The total spin of the ground state of a Heisenberg magnet on a strip of three triangles

Site i has spin sᵢ and spin vector Sᵢ (ħ = 1). How large can the total spin of a ground state be, and how much does a larger spin cost?
  (a) H = 2S₁·S₂ + 2S₁·S₃ + S₂·S₃ + 2S₂·S₄ + 3S₃·S₄ + 3S₃·S₅ + 2S₄·S₅, with all spins 1
  (b) H = 3S₁·S₂ + 4S₁·S₃ + 3S₂·S₃ + S₂·S₄ + 3S₃·S₄ + 4S₃·S₅ + 3S₄·S₅, with spin 1/2 on sites 1, 2, 4 and 5; 3/2 on site 3

Bounds are rounded outwards (lower ones down, upper ones up). Percentages come from the rounded numbers as printed.

(a) First take the state with
  S₁ + S₄ + S₅ (spin 3) and S₂ + S₃ (spin 2) coupled to spin 1 up, with scalar product −8 and ⟨S₁ᶻ⟩ = ⟨S₄ᶻ⟩ = ⟨S₅ᶻ⟩ = 2/3, ⟨S₂ᶻ⟩ = ⟨S₃ᶻ⟩ = −1/2
In a group of sites at its largest spin p, Sᵢ acts as sᵢ/p times the group's spin, and an inner bond gives sᵢsⱼ. The moments follow from a rule: if spins p and q are coupled to total spin S with Sᶻ = S, the first has the mean z component [S(S+1) + p(p+1) − q(q+1)]/(2S + 2). This gives ⟨H⟩ = 2·(−4/3) + 2·(−4/3) + 1 + 2·(−4/3) + 3·(−4/3) + 3·(−4/3) + 2 = −13.

If the spins of two groups of sites add up to p ≥ q, the scalar product of their spin vectors is at least −q(p + 1). Over all pairs of a group with total spin S, Σ Sᵢ·Sⱼ = [S(S+1) − Σ sᵢ(sᵢ+1)]/2. Two groups of sites whose spins add up to p and q have, at total spin S, a scalar product of at least [S(S+1) − p(p+1) − q(q+1)]/2. When a block's field μ equals one of its allowed values of S, S(S+1)/2 − μS is least there. A multiplet of spin 3 or more has a member with Σᵢ Sᵢᶻ ≥ 3. On it, write H as the sum of the left sides in
  2[S₁·S₂ − 2(S₁ + S₂)ᶻ] ≥ 2[(6 − 2·2)/2 − 4] = −6
  (1/3)[S₂·S₄ − 2(S₂ + S₄)ᶻ] ≥ (1/3)[(6 − 2·2)/2 − 4] = −1
  (1/3)[S₃·(S₁ + S₄) − 2(S₁ + S₃ + S₄)ᶻ] ≥ (1/3)[(6 − 2 − 6)/2 − 4] = −5/3
  (4/3)[S₃·(S₁ + S₅) − 2(S₁ + S₃ + S₅)ᶻ] ≥ (4/3)[(6 − 2 − 6)/2 − 4] = −20/3
  (1/9)S₃·(S₁ + S₄ + S₅) ≥ −(1/9)·1·4 = −4/9
  (2/9)[S₃·(S₁ + S₄ + S₅) − 3(S₁ + S₃ + S₄ + S₅)ᶻ] ≥ (2/9)[(12 − 2 − 12)/2 − 9] = −20/9
  (2/3)[S₄·(S₂ + S₅) − 3(S₂ + S₄ + S₅)ᶻ] ≥ (2/3)[(12 − 2 − 6)/2 − 9] = −14/3
  (2/3)[S₂·S₃ + S₂·S₄ + S₃·S₄ − (S₂ + S₃ + S₄)ᶻ] ≥ (2/3)[(2 − 3·2)/2 − 1] = −2
  (1/3)[S₂·S₃ + S₂·S₄ + S₃·S₄ − 2(S₂ + S₃ + S₄)ᶻ] ≥ (1/3)[(6 − 3·2)/2 − 4] = −4/3
  (4/3)[S₃·S₄ + S₃·S₅ + S₄·S₅ − 2(S₃ + S₄ + S₅)ᶻ] ≥ (4/3)[(6 − 3·2)/2 − 4] = −16/3
  8Σᵢ Sᵢᶻ ≥ 24
The shared terms add up: −2·2 − (1/3)·2 − (4/3)·2 − (2/9)·3 + 8 = 0 for S₁ᶻ; −2·2 − (1/3)·2 − (2/3)·3 − 2/3 − (1/3)·2 + 8 = 0 for S₂ᶻ; 1/3 + 2/3 + 2/3 + 1/3 = 2 for S₂·S₄; −(1/3)·2 − (1/3)·2 − (2/9)·3 − (2/3)·3 − 2/3 − (1/3)·2 − (4/3)·2 + 8 = 0 for S₄ᶻ; 1/3 + 4/3 + 1/9 + 2/9 = 2 for S₁·S₃; 1/3 + 1/9 + 2/9 + 2/3 + 1/3 + 4/3 = 3 for S₃·S₄; −(1/3)·2 − (4/3)·2 − (2/9)·3 − 2/3 − (1/3)·2 − (4/3)·2 + 8 = 0 for S₃ᶻ; 4/3 + 1/9 + 2/9 + 4/3 = 3 for S₃·S₅; −(4/3)·2 − (2/9)·3 − (2/3)·3 − (4/3)·2 + 8 = 0 for S₅ᶻ; 2/3 + 4/3 = 2 for S₄·S₅; 2/3 + 1/3 = 1 for S₂·S₃. So its energy is at least −22/3 ≥ −7.3334.

Every ground state therefore has spin at most 2, and reaching spin 3 costs at least −22/3 + 13 = 17/3 ≥ 5.6666. Numerically (uncertified) the two energies are −14.105 and −5.949, so that is 69% of the true cost.

(b) First take the state with
  S₁ + S₂ + S₄ + S₅ (spin 2) and S₃ coupled to spin 1/2 up, with scalar product −9/2 and ⟨S₁ᶻ⟩ = ⟨S₂ᶻ⟩ = ⟨S₄ᶻ⟩ = ⟨S₅ᶻ⟩ = 1/4, ⟨S₃ᶻ⟩ = −1/2
This gives ⟨H⟩ = 3·(1/4) + 4·(−9/8) + 3·(−9/8) + 1/4 + 3·(−9/8) + 4·(−9/8) + 3·(1/4) = −14.

A multiplet of spin 3/2 or more has a member with Σᵢ Sᵢᶻ ≥ 3/2. On it, write H as the sum of the left sides in
  (9/5)[S₁·S₂ − (S₁ + S₂)ᶻ] ≥ (9/5)[(2 − 2·(3/4))/2 − 1] = −27/20
  S₂·S₄ − (S₂ + S₄)ᶻ ≥ (2 − 2·(3/4))/2 − 1 = −3/4
  (9/5)[S₄·S₅ − (S₄ + S₅)ᶻ] ≥ −27/20
  S₃·(S₁ + S₂ + S₅) − (S₁ + S₂ + S₃ + S₅)ᶻ ≥ (2 − 2·(15/4))/2 − 1 = −15/4
  S₃·(S₁ + S₄ + S₅) − (S₁ + S₃ + S₄ + S₅)ᶻ ≥ −15/4
  (4/5)[S₃·(S₁ + S₂ + S₄ + S₅) − (3/2)(S₁ + S₂ + S₃ + S₄ + S₅)ᶻ] ≥ (4/5)[(15/4 − 15/4 − 6)/2 − 9/4] = −21/5
  (6/5)[S₁·S₂ + S₁·S₃ + S₂·S₃ − (3/2)(S₁ + S₂ + S₃)ᶻ] ≥ (6/5)[(15/4 − 2·(3/4) − 15/4)/2 − 9/4] = −18/5
  (6/5)[S₃·S₄ + S₃·S₅ + S₄·S₅ − (3/2)(S₃ + S₄ + S₅)ᶻ] ≥ (6/5)[(15/4 − 15/4 − 2·(3/4))/2 − 9/4] = −18/5
  (34/5)Σᵢ Sᵢᶻ ≥ 51/5
Here 9/5 + 6/5 = 3 for S₁·S₂, S₄·S₅; −9/5 − 1 − 1 − (4/5)·(3/2) − (6/5)·(3/2) + 34/5 = 0 for S₁ᶻ, S₂ᶻ, S₅ᶻ; −1 − 9/5 − 1 − (4/5)·(3/2) − (6/5)·(3/2) + 34/5 = 0 for S₄ᶻ; 1 + 1 + 4/5 + 6/5 = 4 for S₁·S₃, S₃·S₅; 1 + 4/5 + 6/5 = 3 for S₂·S₃, S₃·S₄; −1 − 1 − (4/5)·(3/2) − (6/5)·(3/2) − (6/5)·(3/2) + 34/5 = 0 for S₃ᶻ. So its energy is at least −12.15.

Every ground state therefore has spin 1/2, and reaching spin 3/2 costs at least −243/20 + 14 = 1.85. Numerically the two energies are −14.077 and −9.013, so that is 37% of the true cost.